38 spin-polarized electrons in a three-dimensional parabolic dot

N = 38 spin-polarized electrons have H = Σ½(pᵢ² + rᵢ²) + ΣV(rᵢⱼ) on ℝ³, in oscillator units, with V = 0.25/r for each of 703 pair distances r. This is Hooke's atom with ω = 16 in atomic units. E is the ground-state energy.

Bounds are rounded outwards (lower ones down, upper ones up), and the constants in the tangent and Onsager bounds in the safe direction. Gaps come from the printed numbers.

Filling shells gives 1 × 1.5 + 3 × 2.5 + 6 × 3.5 + 10 × 4.5 + 15 × 5.5 + 3 × 6.5 = 177 for V = 0, of which 175.5 is internal. Keeping fractions x of the internal kinetic energy and y of the trap leaves 175.5√(xy).

Tangent: convexity in r² gives 1/r ≥ 3/(2 × 3.3) − r²/(2 × 3.3³). Over 703 pairs that uses 38 × 0.25/3.3³ ≤ 0.26436 of the trap, so E ≥ 1.5 + 175.5√0.73564 + 263.625/3.3, at least 231.91.

Pairs: give them 0.02 of the kinetic energy and 0.27 of the trap, as 0.04p²/38 + 0.27r²/76 + 0.25/r each. Its levels are certified to be at least 0.1180 in odd states. So E ≥ 1.5 + 175.5√(0.98 × 0.73) + 703 × 0.1180 ≥ 232.89. Giving them everything, as Hall and Post do, yields 175.84.

Onsager: centre a countercharge 38 on the centre of mass, ρ = 0, filling a ball of radius 3.15. Its potential is at least 57(1 − ρ²/29.7675)/3.15, and its self-energy is 866.4/3.15. Spreading each electron in a ball of radius 3.15/∛38 costs at most 0.9∛38/3.15. As field energy is positive, ΣV + 0.30395 × ½Σρᵢ² ≥ 0.25 × (412.571 − 36.502) up to rounding, so E ≥ 1.5 + 175.5√0.69605 + 94.017, at least 241.93.

From above, average the C(21, 3) determinants of least quanta at internal frequency Ω. By relative quanta q, with 1/r in units of √(Ω/2π):
q | pairs | ⟨1/r⟩ | product
1 | 53985/256 | 4/3 | 281.172
3 | 16735/64 | 1 | 261.484
5 | 21651/128 | 5/6 | 140.957
7 | 3663/64 | 35/48 | 41.733
9 | 1089/256 | 21/32 | 2.792
The sum is 728.138, so the energy is 1.5 + 87.75(Ω + 1/Ω) + 72.621√Ω, and Ω = 0.83 gives E ≤ 246.22.

Relative to the shift 246.22 − 177, the gaps are 21% for the tangent, 19% for pairs and 6.2% for Onsager, so 241.93 ≤ E ≤ 246.22.

For other N:
N | free | tangent point | tangent bound | radius | Onsager | Ω | upper
19 | 70.5 | 2.9 | 85.52 | 2.8 | 87.51 | 0.88 | 89.19
37 | 170.5 | 3.3 | 222.81 | 3.15 | 232.28 | 0.83 | 236.40
39 | 183.5 | 3.35 | 241.07 | 3.2 | 251.68 | 0.83 | 256.13
76 | 444 | 3.8 | 640.52 | 3.65 | 683.10 | 0.77 | 693.76